Which of these steps are valid? Checking proposed lower bounds for the ⁴S° energy of Ni²¹⁺

In Ni²¹⁺, N = 7 electrons move around a fixed nucleus of charge Z = 28. In atomic units their nonrelativistic Hamiltonian is H = Σ h_i + Σ 1/r_ij, with h = −½∇² − Z/r and the second sum over the 21 pairs. We bound E, the lowest energy with total spin S = 3/2, orbital angular momentum L = 0 and odd parity, in the continuum and not just in a basis set. H conserves those and the z components of S and L, so we fix them all. States and levels of H always mean those of this sector. Working is shown rounded, but the final bounds have been verified in interval arithmetic from the exact integrals. Bounds on E are rounded outwards, and other bounds may be too. Some working uses unrounded values, so its last digits may not match, and a number printed as zero may only be small.

Shells and pairs
The levels of h are −Z²/2n², which is −392 for the K shell (1s) and −98 for the L shell (2s and 2p). Call everything orthogonal to them external, or X. There h ≥ −Z²/18 = −43.6. The lowest occupation of the shells is K²L⁵, with a one-electron energy of −(13/8)Z² = −1274. Its only ⁴S° term comes from the configuration 1s² 2s² 2p³. Call it Φ. Here are the hydrogenic pair states, with the mean number of pairs that Φ has in each.
pair | number | ⟨r₁₂⟩ | ⟨1/r₁₂⟩
1s² ¹S | 1 | 0.07812 | 17.50
1s2s ¹S | 1 | 0.2204 | 6.491
1s2s ³S | 3 | 0.2236 | 5.262
1s2p ¹P° | 3/2 | 0.1824 | 7.276
1s2p ³P° | 9/2 | 0.1922 | 6.320
2s² ¹S | 1 | 0.3023 | 4.211
2s2p ¹P° | 3/2 | 0.2402 | 5.359
2s2p ³P° | 9/2 | 0.3181 | 3.719
2p² ¹S | 0 | 0.2440 | 6.070
2p² ³P | 3 | 0.2578 | 4.594
2p² ¹D | 0 | 0.2523 | 5.184
The pairs 2s² ¹S and 2p² ¹S have the same symmetry. The element between them is 0.06742 for r₁₂.

The upper bound
Summed over the pairs, the repulsion is 17.50 + 6.491 + 3·5.262 + (3/2)·7.276 + (9/2)·6.320 + 4.211 + (3/2)·5.359 + (9/2)·3.719 + 3·4.594 = 121.9, so the hydrogenic state has the energy −1152.1. With Z − q in place of Z in its orbitals, it has −(13/8)(Z² − q²) + 4.354(Z − q). That is least at q = 1.34, and gives E ≤ −1155.0. Hydrogenic orbitals with the separate charges 27.6 for 1s, 26.2 for 2s and 25.1 for 2p, made orthogonal in order of n, give E ≤ −1156.7.

A valid lower bound to start from
Bazley's inequality says that 1/r₁₂ ≥ Π(Π r₁₂ Π)⁻¹Π for any projector Π on pair states. For each pair we may choose Π according to where the other electrons are, since that commutes with everything that acts on the pair. Take Π to project on the KK, KL or LL pair states, whichever makes the number of K electrons 2. The resulting Hamiltonian conserves the occupation of the shells. With two K electrons, each pair within the K and L shells keeps a repulsion of 1/⟨r₁₂⟩. The exception is 2s² ¹S with 2p² ¹S, whose 2 × 2 matrix has to be inverted. That gives them 3.525 and 4.367, with −0.9739 between them. All other pairs keep nothing.

Φ keeps a repulsion of 12.80 + 4.538 + 3·4.472 + (3/2)·5.481 + (9/2)·5.203 + 3.525 + (3/2)·4.163 + (9/2)·3.144 + 3·3.879 = 97.9, which gives an energy of −1176.1. Each other occupation that occurs in the sector has a floor under its energy.
occupation | one-electron energy ≥ | lowest term | repulsion kept | floor
K²L⁴X | −1219.6 | 1s² 2s² 2p² with 1s² 2p⁴ ³P | 72.8 | −1146.8
K²L³X² | −1165.1 | 1s² 2s² 2p with 1s² 2p³ ²P° | 51.5 | −1113.6
Of the remaining occupations that symmetry doesn't rule out, K²L²X³ has the lowest floor, −1076.6.
So −1176.1 ≤ E ≤ −1156.7. Here, as exercises, are some proposals for other steps that a proof might take. We set them knowing the answers, and any of them may be wrong on purpose. An operator inequality has to hold in every state, so one test function can refute it, but only an argument can confirm it.

Proposal 1
For the pair state ψ = 2s² ¹S, use 1/r₁₂ ≥ w|ψ⟩⟨ψ| with w = 1/(⟨r₁⟩ + ⟨r₂⟩), from the orbitals' mean radii.
Check: Here w = 1/(0.2143 + 0.2143) = 2.33. The sharpest test is the function f = r₁₂ψ, for which the left side is ⟨f|1/r₁₂|f⟩ = ⟨r₁₂⟩ = 0.302 and the right side is w⟨r₁₂⟩² = 0.213. So the step is valid, and follows from Bazley's inequality, which keeps 1/0.3023 = 3.31.

Proposal 2
Let the pair state ψ = 1s2p ³P° keep more, at the price of an attraction in every other pair state: 1/r₁₂ ≥ 6|ψ⟩⟨ψ| − κ(1 − |ψ⟩⟨ψ|), with κ = 30.
Check: This gives up 6.320 − 6 = 0.320 in ψ. Test it on f = [1 + c(r₁₂ − ⟨r₁₂⟩)]ψ, which keeps the electrons further apart and has ⟨ψ|f⟩ = 1. With u = ⟨r₁₂⟩⟨1/r₁₂⟩ − 1 = 0.215, its repulsion is ⟨1/r₁₂⟩ − 2cu + c²u⟨r₁₂⟩, and its weight outside ψ is c² times the variance of r₁₂, which is 0.00657. At the worst c, 0.901, we find that ψ must give up at least 0.215²/(0.215·0.192 + 30·0.00657) = 0.193. The step passes that test, but a test is no proof. For a sufficient condition, the Schur complement shows that it is enough to give up 1/(1/Δ + κ/σ²), where Δ = ⟨1/r₁₂⟩ − 1/⟨r₁₂⟩ = 1.12 and σ² = 10.9 is the variance of 1/r₁₂. That comes to 0.275, so the step is valid.

Proposal 3
Use Onsager's inequality, Σ 1/r_ij ≥ Σ (w∗σ)(r_i) − ½∫σ(w∗σ) − Nw(0)/2 for any charge σ, with w(r) = (1 − exp(−r²/0.086²))/r.
Check: This w is at most 1/r. The argument also needs the w-energy of the electrons minus σ to be nonnegative, so the Fourier transform of w must be nonnegative. That would make w largest at 0. But w(0) = 0, and two opposite unit charges a distance 0.086 apart have the energy w(0) − w(0.086) = −7.35. So the argument is false.

Proposal 4
Pay for the singularity with Hardy's inequality. For singlet pairs such as 1s2s ¹S, use −½∇₁² − ½∇₂² ≥ 0.2/r₁₂².
Check: The pair's kinetic energy is that of its centre of mass, which can be as small as we like, plus −∇² in the relative position. A singlet's relative motion has even angular momentum, at least l = 0. Writing its radial function as y(log r)/√r turns ⟨−∇² − c/r²⟩ into ∫[y′² + ((l + ½)² − c)y²], and y can vary as slowly as we like. So the limit is c = 0.25, and the step is valid. That pair state alone wouldn't have told us, as its two sides are 490 and 21.5.

Proposal 5
Replace the repulsion by a simpler function, with 1/r₁₂ ≥ 5.3 − 28r₁₂².
Check: The function 1/r + 28r² is least where r³ = 1/(2·28), or r = 0.261, and there it is 3/2r = 5.74. That has to be at least 5.3, so the step is valid. Summed over the pairs of Φ, the right side has the mean 21·5.3 − 28·1.45 = 70.7, against the 97.9 that Bazley's inequality keeps.

Proposal 6
Raise the floor under external p electrons. Count the p orbitals χ with radial part r² exp(−6.5r) along with the K and L shells. Then every p orbital orthogonal to all of these has ⟨h⟩ ≥ −25.5.
Check: Made orthogonal to 2p, χ has the weight 0.899 in 3p, at −43.6, and 0.100 in 4p, at −24.5. The combination of those two that is orthogonal to χ has ⟨h⟩ = −(0.100·43.6 + 0.899·24.5)/0.999 = −26.4. So the step is false. In the other direction, an orbital orthogonal to χ has a weight of at most 1 − 0.899 in 3p, and the rest is at −24.5 or above. So ⟨h⟩ ≥ −26.5 is valid.

Proposal 7
Turn a pair term into a one-electron term. If there are n L electrons, the number of pairs among them is at least 5n − 15.
Check: There are n(n − 1)/2 pairs. In Φ that is 10, against 10. Completing the square for any real n would need the constant 5.5²/2 = 15.125. But n is a whole number, and 5n − n(n − 1)/2 is then at most 15, which it reaches at n = 5. So the step is valid.

Proposal 8
Suppose that an outer electron feels the screening potential 6/(r + 0.027). Make its levels exactly solvable, with 6/(r + 0.027) ≥ 2.4/r − 0.0065/r².
Check: Multiplied by r²(r + 0.027), this says that 3.60r² − 0.0583r + 0.000176 ≥ 0. That needs 0.0583 to be at most 2√(3.60·0.000176) = 0.0503. So the step is false. At r = 0.00810 the two sides are 171 and 197.